Bounds from concavity in the pair-hopping model on the chain at n = 1

Spin-½ electrons move on an infinite one-dimensional lattice. The bonds are j–(j+1). Each site has two bonds.

  H = Σ_bonds [−t T_ij − W P_ij] + Σ_sites (U/2) q_i²,

with T_ij = Σ_σ (c†_iσ c_jσ + h.c.), q_i = n_i − 1 and P_ij = c†_i↑ c†_i↓ c_j↓ c_j↑ + h.c. Here t = 1, W = 1 and U = 4. There is n = 1 electron per site, and e is the ground-state energy per site. What do energy bounds at other values of U prove about w = ⟨∂H/∂U⟩ per site, in any ground state at U = 4?

Bounds on e and w are rounded outwards (lower ones down, upper ones up). Gaps come from the printed numbers.

Here w = 0.5⟨q_i²⟩, averaged over equivalent terms. The ground state at U = 4 is a trial state at any other U, so e(U) ≤ e(4) + (U − 4)w. A lower bound at a larger U therefore limits w from below, and one at a smaller U from above.

Lower bounds come from Anderson's argument. In a symmetry-averaged state equivalent terms have equal means, so one cell of H has the same mean as any cluster operator h with the same total coefficient for each type of term. That mean is at least the lowest level of h over all particle numbers. The coefficients are optimized on the sites 0 1 2 3, and then on 0 1 2 3 4 5 6 7, there with T_ij and S_i·S_j allowed on further pairs (S_i the spin at i), in 7 s a point. Upper bounds are from matrix-product states of bond dimension up to 56. The gap between the two is given relative to the energy that the upper bound gains over uncorrelated sites, filled at random so as to minimize just the on-site terms. These have energy 0.

At U = 4, with sites numbered from 1 as listed, the coefficients on four sites round to
  h = −0.5(T_12 + T_34)/2 − 0.5 T_23 − 0.5(P_12 + P_34)/2 − 0.5 P_23 + 0.17(q_1² + q_4²)/2 + 1.83(q_2² + q_3²)/2.
With 0, 1, 2, … electrons the lowest levels are about 2.00, 0.54, −0.51, −0.68, −0.808, −0.68, −0.51, 0.54, 2.00. The proved minimum gives e ≥ −0.8079.

At U = 8, the coefficients on four sites round to
  h = −0.5(T_12 + T_34)/2 − 0.5 T_23 − 0.5(P_12 + P_34)/2 − 0.5 P_23 + 0.18(q_1² + q_4²)/2 + 3.82(q_2² + q_3²)/2.
The levels are about 4.00, 1.56, −0.17, −0.31, −0.424, −0.31, −0.17, 1.56, 4.00. The proved minimum gives e ≥ −0.4243.

The table's other lower bounds, including all those on 8 sites, come from separate certificates that are not shown. Unless stated otherwise, what follows uses the better lower bound in each row.
U | lower bound, 4 sites | lower bound, 8 sites | upper bound | gap
0 | −1.7134 | −1.5656 | – | –
1 | −1.4281 | −1.2839 | – | –
2 | −1.1826 | −1.0453 | −1.0047 | 4.0%
3 | −0.9764 | −0.8494 | – | –
4 | −0.8079 | −0.6958 | −0.6725 | 3.5%
6 | −0.5691 | −0.4920 | – | –
8 | −0.4243 | −0.3737 | −0.3659 | 2.1%
12 | −0.2740 | −0.2486 | – | –
16 | −0.2010 | −0.1851 | – | –

The chords from U = 4 are:
  to 0: w ≤ (−0.6725 + 1.5656)/4 ≤ 0.224
  to 1: w ≤ (−0.6725 + 1.2839)/3 ≤ 0.204
  to 2: w ≤ (−0.6725 + 1.0453)/2 ≤ 0.187
  to 3: w ≤ (−0.6725 + 0.8494) ≤ 0.177
  to 6: w ≥ (−0.4920 + 0.6725)/2 ≥ 0.090
  to 8: w ≥ (−0.3737 + 0.6725)/4 ≥ 0.074
  to 12: w ≥ (−0.2486 + 0.6725)/8 ≥ 0.052
  to 16: w ≥ (−0.1851 + 0.6725)/12 ≥ 0.040
So 0.090 ≤ w ≤ 0.177, from U = 6 and 3. The trial state has 0.125 (uncertified). With four sites the range is 0.062 to 0.252.

At U = 2 the best chords go to 3 and 1: w ≥ (−0.8494 + 1.0047) ≥ 0.155 and w ≤ (−1.0047 + 1.2839) ≤ 0.280, against 0.211 in the trial state.
At U = 8 the best chords go to 12 and 6: w ≥ (−0.2486 + 0.3659)/4 ≥ 0.029 and w ≤ (−0.3659 + 0.4920)/2 ≤ 0.064, against 0.045 in the trial state.
Thus w falls by at least 0.091 from U = 2 to 8. Concavity also fills in the table: e(5) is at least the average of −0.6958 and −0.4920, so at least −0.5939, and at most −0.6725 + 1 × (0.177) ≤ −0.4955.